Gap of a valence-bond solid of spin 3

An infinite chain repeats the sites A, B, of spins 3, 3. H = Σhᵢ has 2P(5) + 3P(6) on AB and P(3) + 3P(4) + 2P(5) + 2P(6) on BA, where P(J) projects two neighbours on total spin J. Bound the bulk gap Δ.

All bounds are rounded outwards (lower ones down, upper ones up). The percentage width comes from the printed bounds, as does the percentage after “at least”, which is rounded down.

The ground state Ω has n = 2, 4 spin-½ singlets on AB, BA, which caps J at 4, 2, and is unique by the AKLT argument. With x = Sᵢ·Sᵢ₊₁:
AB: J = 0, 1, 2, 3, 4, 5, 6 has x = −12, −11, −9, −6, −2, 3, 9, so h = −(x + 12)(x + 11)(x + 9)(x + 6)(x + 2)(19x − 189)/7484400
BA: J = 0, 1, 2, 3, 4, 5, 6 has x = −12, −11, −9, −6, −2, 3, 9, so h = −(x + 12)(x + 11)(x + 9)(x³ − 50x² + 538x − 1686)/623700

Upper bounds. The single mode ΣuᵢSᵢᶻΩ is orthogonal to Ω. Sᵢᶻ raises a bond's total spin J by at most 1, so the bond costs K|uᵢ − uᵢ₊₁|², with K the product of the top J's probability, the mean squared matrix element and the first penalty. Correlations are ⟨SᵢᶻSⱼᶻ⟩ = (Sᵢ+1)(Sⱼ+1)/3 times −n/(n+2) for each bond between.
bond | J: probability | squared element | K | −n/(n+2)
AB | 0: 3/35, 1: 8/35, 2: 72/245, 3: 9/35, 4: 33/245 | 4 → 5: 10/9 | 44/147 | −1/2
BA | 0: 5/21, 1: 10/21, 2: 2/7 | 2 → 3: 2 | 4/7 | −2/3
For uᵢ = (−1)ⁱ a cell has energy 512/147 and squared norm 112/3, so Δ ≤ 32/343. Optimizing a plane wave that alters Ω's matrix-product tensors on 1, 2 sites (22, 160 parameters, 0.1 s) gives Δ ≤ 0.09322, 0.0618 at a phase per cell of 0. On 1 site, waves with Sᶻ = 0, 1, 2 give 0.09322, 0.09322, 0.275.

On three sites the penalized spins of the two bonds overlap by 6j symbols. The lowest sectors of h₁ + h₂ with several states in which both bonds can be penalized:
sites | total spin | bond spins | overlaps | least nonzero level
ABA | 2 | 5 × 3,4,5 | [[√77/21,1/7,1/42]] | 441E⁴ − 3528E³ + 9934E² − 11412E + 4257 = 0, E = 0.7158
ABA | 3 | 5,6 × 3,4,5,6 | [[√77/14,17√11/154,3/28,√143/924], [√91/42,3√13/154,√143/924,1/924]] | 0.3364
ABA | 4 | 5,6 × 3,4,5,6 | [[√455/42,13√429/462,23/84,√55/132], [√1001/66,√195/66,√55/132,1/132]] | 0.08163
ABA | 5 | 5,6 × 3,4,5,6 | [[0,2√11/11,1/2,√110/66], [√2002/66,3√10/22,√110/66,1/33]] | 3267E⁵ − 42471E⁴ + 204213E³ − 451683E² + 450604E − 153192 = 0, E = 0.6805
ABA | 6 | 5,6 × 3,4,5,6 | [[−√14/6,1/√22,2/3,2√33/33], [√462/33,3√6/11,2√33/33,1/11]] | 1089E⁴ − 14157E³ + 64927E² − 125117E + 86334 = 0, E = 1.964
ABA | 7 | 5,6 × 4,5,6 | [[−2√11/11,1/2,√187/22], [2√17/11,√187/22,5/22]] | 121E³ − 1452E² + 5395E − 6004 = 0, E = 2.054
BAB has the same least levels as ABA.
Over all sectors, listed or not, the nonzero levels are at least 0.0816 on ABA and BAB. As H² ≥ Σ(hᵢ + hᵢ₊₁)² − Σhᵢ², and h² is at most its largest weight times h, H² ≥ γH holds with γ, set by AB, equal to 0.0816 + 0.0816 − 3, which is not positive.

Lower bounds. Let εₘ be the least nonzero level of m consecutive terms with open ends. Terms more than 1 apart commute, so their products are ≥ 0, and ‖h‖ ≤ 3. Squaring the block and adding its translates, as Knabe did, then gives Δ ≥ (mεₘ − 3)/(m − 1), which no length below makes positive. More flexibly, a semidefinite program makes Σᵢⱼhᵢhⱼ/(m − |i − j|) − γΣhᵢ/m + Y⊗1 − 1⊗Y ≥ 0 on the block, where Y acts on the excited states of m − 1 terms, within each total spin. Over all translates Y cancels and only distant products are missing, so H² ≥ γH and Δ ≥ γ.
m | largest matrix | εₘ ≥ | its total spin and sites | unknowns in Y | γ | seconds
2 | 7 | 0.0816 | 4, ABA | 6 | fails (≈ −1.7) | 0.06
3 | 33 | 0.0713 | 2, ABAB | 182 | fails (≈ −0.16) | 0.3
4 | 189 | 0.0715 | 4, ABABA | 5784 | 0.0423 | 48

What mattered at m = 4. Each version of that inequality is limited by a worst block state (uncertified), whose products at distance 0, 1, … add up to about the best γ, in units of its energy. With Y = 0 it has 17, 33, 33, 17% of its energy on successive terms (averaged over degenerate states), whereas Y forces equal shares, on average over where the block starts.
version | % of its energy in the leading parts of h | products by distance | γ
Y = 0 | BA(3): 46, AB(5): 36, BA(4): 11, AB(6): 5, the rest: 2 | 1.698, −2.344, 0.308, 0.006 | none
no products beyond distance 1 | BA(3): 37, AB(5): 35, BA(4): 16, AB(6): 9, the rest: 3 | 1.875, −2.447 | none
full | BA(3): 53, AB(5): 34, BA(4): 7, AB(6): 5, the rest: 1 | 1.5911, −1.8600, 0.3056, 0.0057 | 0.0423

So 0.0423 ≤ Δ ≤ 0.0618, a width of 32% of the upper bound. The bound from the best explicit u above is too high by at least 50%.